Exactly solvable pieces for the mixed-spin (5/2, 3/2) Heisenberg model on a bond-depleted simple cubic lattice, J = (1, 2/3, 1/4, 1/2)

Spins 5/2 (A sites) and 3/2 (B sites) sit on an infinite simple cubic lattice with 1/15 of its bonds removed. Its 3D cell has five sites (A1 to A4, B), and A1(1,0,0) is A1 shifted by (1,0,0) cells. Each cell's 14 bonds form four symmetry classes:
class 1, J₁ = 1: A1–A1(1,0,0), A2–A2(1,0,0), A3–A3(1,0,0), A4–A4(1,0,0) (making chains)
class 2, J₂ = 2/3: A1–B, A2–B(0,1,0), A3–B(0,1,1), A4–B(0,0,1) (making four-arm stars)
class 3, J₃ = 1/4: A1–A3(0,0,−1), A2–A4(0,1,0) (making dimers)
class 4, J₄ = 1/2: A1–A2, A1–A4, A2–A3, A3–A4 (making squares)
H = Σ J Sᵢ·Sⱼ counts each bond once, with ħ = 1. Bound the ground-state energy per site, e.

Decimal bounds are rounded outwards (lower ones down, upper ones up). Gaps and percentages come from the printed numbers.

Let cₖ be the mean of ⟨S·S⟩ over class k. The classes have 4/5, 4/5, 2/5 and 4/5 bonds per site, so e = (4/5)c₁ + (8/15)c₂ + (1/10)c₃ + (2/5)c₄. An operator inequality on a small piece, averaged over its symmetry copies, constrains c₁, c₂, c₃ and c₄ in any state. Minimizing e under such constraints gives a lower bound. A piece's sites are numbered as listed, and a sum of spins shares its letter with its quantum number.

Single bonds allow −35/4 ≤ c₁, c₃, c₄ ≤ 25/4 for spins 5/2 and 5/2 and −21/4 ≤ c₂ ≤ 15/4 for spins 3/2 and 5/2, so e ≥ −567/40, with the optimum c = (−35/4, −21/4, −35/4, −35/4).

Stars.
(a) On the four-arm star {B, A1, A2(0,−1,0), A4(0,0,−1), A3(0,−1,−1)}, K = S₂+S₃+S₄+S₅ and T = S₁+K give S₁·K = (1/2)T(T+1) − (1/2)K(K+1) − 15/8, with minimum −33/2 at (K, T) = (10, 17/2) (next −15 at (9, 15/2), then −27/2 at (8, 13/2)). Its four bonds of class 2 give 4c₂ ≥ −33/2, which the last optimum's −21 violates.
(b) On the four-arm star {A1, B, A1(1,0,0), A1(−1,0,0), A3(0,0,−1)}, K = S₂+S₃+S₄+S₅ and T = S₁+K give S₁·K = (1/2)T(T+1) − (1/2)K(K+1) − 35/8, with minimum −25 at (K, T) = (9, 13/2) (next −45/2 at (8, 11/2), then −20 at (7, 9/2)). Its bonds 1–3, 1–4 (class 1), 1–2 (class 2) and 1–5 (class 3) give 2c₁ + c₂ + c₃ ≥ −25, which the last optimum's −63/2 violates.
(c) The four-arm star {A1, B, A2, A1(1,0,0), A1(−1,0,0)} has the levels of (b). Its bonds 1–4, 1–5 (class 1), 1–2 (class 2) and 1–3 (class 4) give 2c₁ + c₂ + c₄ ≥ −25, which the last optimum's −63/2 violates.
(d) On the five-arm star {A1, B, A2, A4, A1(1,0,0), A1(−1,0,0)}, K = S₂+…+S₆ and T = S₁+K give S₁·K = (1/2)T(T+1) − (1/2)K(K+1) − 35/8, with minimum −125/4 at (K, T) = (23/2, 9) (next −115/4 at (21/2, 8), then −105/4 at (19/2, 7)). Its bonds 1–5, 1–6 (class 1), 1–2 (class 2) and 1–3, 1–4 (class 4) give 2c₁ + c₂ + 2c₄ ≥ −125/4, which the last optimum's −161/4 violates.
By (a), (b), (c) and (d), e = (1/30)(4c₂) + (1/10)(2c₁ + c₂ + c₃) + (1/5)(2c₁ + c₂ + c₄) + (1/10)(2c₁ + c₂ + 2c₄) ≥ −11/20 − 5/2 − 5 − 25/8 = −447/40, now at c = (−117/16, −33/8, −25/4, −25/4).

Complete multipartite pieces.
(e) On the square {A1, A2(1,0,0), A2, A1(1,0,0)} (opposite corners first), K = S₁+S₂, L = S₃+S₄ and T = K+L give K·L = (1/2)T(T+1) − (1/2)L(L+1) − (1/2)K(K+1), with minimum −30 at (K, L, T) = (5, 5, 0) (next −29 at (5, 5, 1)). Its bonds 1–4, 2–3 (class 1) and 1–3, 2–4 (class 4) give 2c₁ + 2c₄ ≥ −30, which the last optimum's −217/8 satisfies.
They gain nothing, as c = (−117/16, −33/8, −25/4, −25/4) still satisfies all 4 inequalities kept for these pieces. The others aren't listed here.

Trial states give upper bounds.
Put A2, A4 and B down and A1 and A3 up, reversing with each step along the first, second or third axis. Then 4 of 4, 4 of 4, 2 of 2 and 4 of 4 bonds are antiparallel, so c = (−25/4, −15/4, −25/4, −25/4) and e ≤ −81/8 = −10.125.
On each antiparallel bond of class 1, 2 or 4, with i up and j down, now apply exp(−2iθ SˣᵢSʸⱼ), and write s = sin θ, u = cos θ. These gates commute, and a partner of spin S shortens a site's mean spin by u^(2S). Summing 2S over a site's partners gives m = 23 (A1, A2, A3, A4) and 20 (B). With g = uᵐ⁻¹, a gated bond's ⟨S·S⟩ is multiplied by gᵢgⱼ + s(gᵢ + gⱼ), and any other's by u^(2S) for each partner that its ends don't share:
  c₁ = −(25/4)u⁴⁴ − (25/2)su²²
  c₂ = −(15/4)u⁴¹ − (15/4)su¹⁹ − (15/4)su²²
  c₃ = −(25/4)u⁴⁶
  c₄ = −(25/4)u⁴⁴ − (25/2)su²²
At s = 0.04, c ≈ (−6.52493, −3.92402, −6.02400, −6.52493) and e ≤ −10.5251.

Each row keeps the pieces above it, except in the last column. Gaps run from the exact fractions above to the −10.5251 of the gated state, relative to its magnitude.
pieces added | inequalities kept for these pieces (the strongest for each left side) | e ≥ | gap | e ≥ from these and single bonds
single bonds | 8 | −14.1750 | 35% | −14.1750
stars | 29 | −11.1750 | 6.2% | −11.1750
complete multipartite pieces | 4 | −11.1750 | 6.2% | −12.9250
The last column also rests on:
  2c₁ + 2c₃ ≥ −30, from equal weights on the square {A1, A3(1,0,−1), A1(1,0,0), A3(0,0,−1)} (opposite corners first)
  for complete multipartite pieces, e = (3/10)c₁ + (8/15)c₂ + (1/5)(2c₁ + 2c₄) + (1/20)(2c₁ + 2c₃) ≥ −21/8 − 14/5 − 6 − 3/2 = −517/40
Of the inequalities kept in all rows together, 27 aren't printed above, as no bound in the table needs them.

So −11.1750 ≤ e ≤ −10.5251. The gated state leaves slack 0.8039 in (a), 2.0021 in (b), 1.5012 in (c) and 1.2263 in (d). Multiplied by 1/30, 1/10, 1/5 and 1/10, that is 4%, 31%, 46% and 19% of the gap of 0.6499. With e ≤ −10.5251, single bonds and the lettered inequalities force c₁ ≤ −5.062; −4.125 ≤ c₂ ≤ −0.634; c₃ ≤ 0.249; −8.500 ≤ c₄ ≤ −2.469.

Varying J₂ alone also uses:
  2c₁ + c₃ ≥ −85/4, from equal weights on the three-arm star {A1, A1(1,0,0), A1(−1,0,0), A3(0,0,−1)}
  2c₁ + c₄ ≥ −85/4, from equal weights on the three-arm star {A1, A2, A1(1,0,0), A1(−1,0,0)}
  2c₁ + 2c₄ ≥ −55/2, from equal weights on the four-arm star {A1, A2, A4, A1(1,0,0), A1(−1,0,0)}
The bound is then a broken line:
J₂ | optimal c | e ≥
0 to 1/2 | (−15/2, −15/4, −25/4, −25/4) | −73/8 − 3J₂
1/2 to 2 | (−117/16, −33/8, −25/4, −25/4) | −359/40 − (33/10)J₂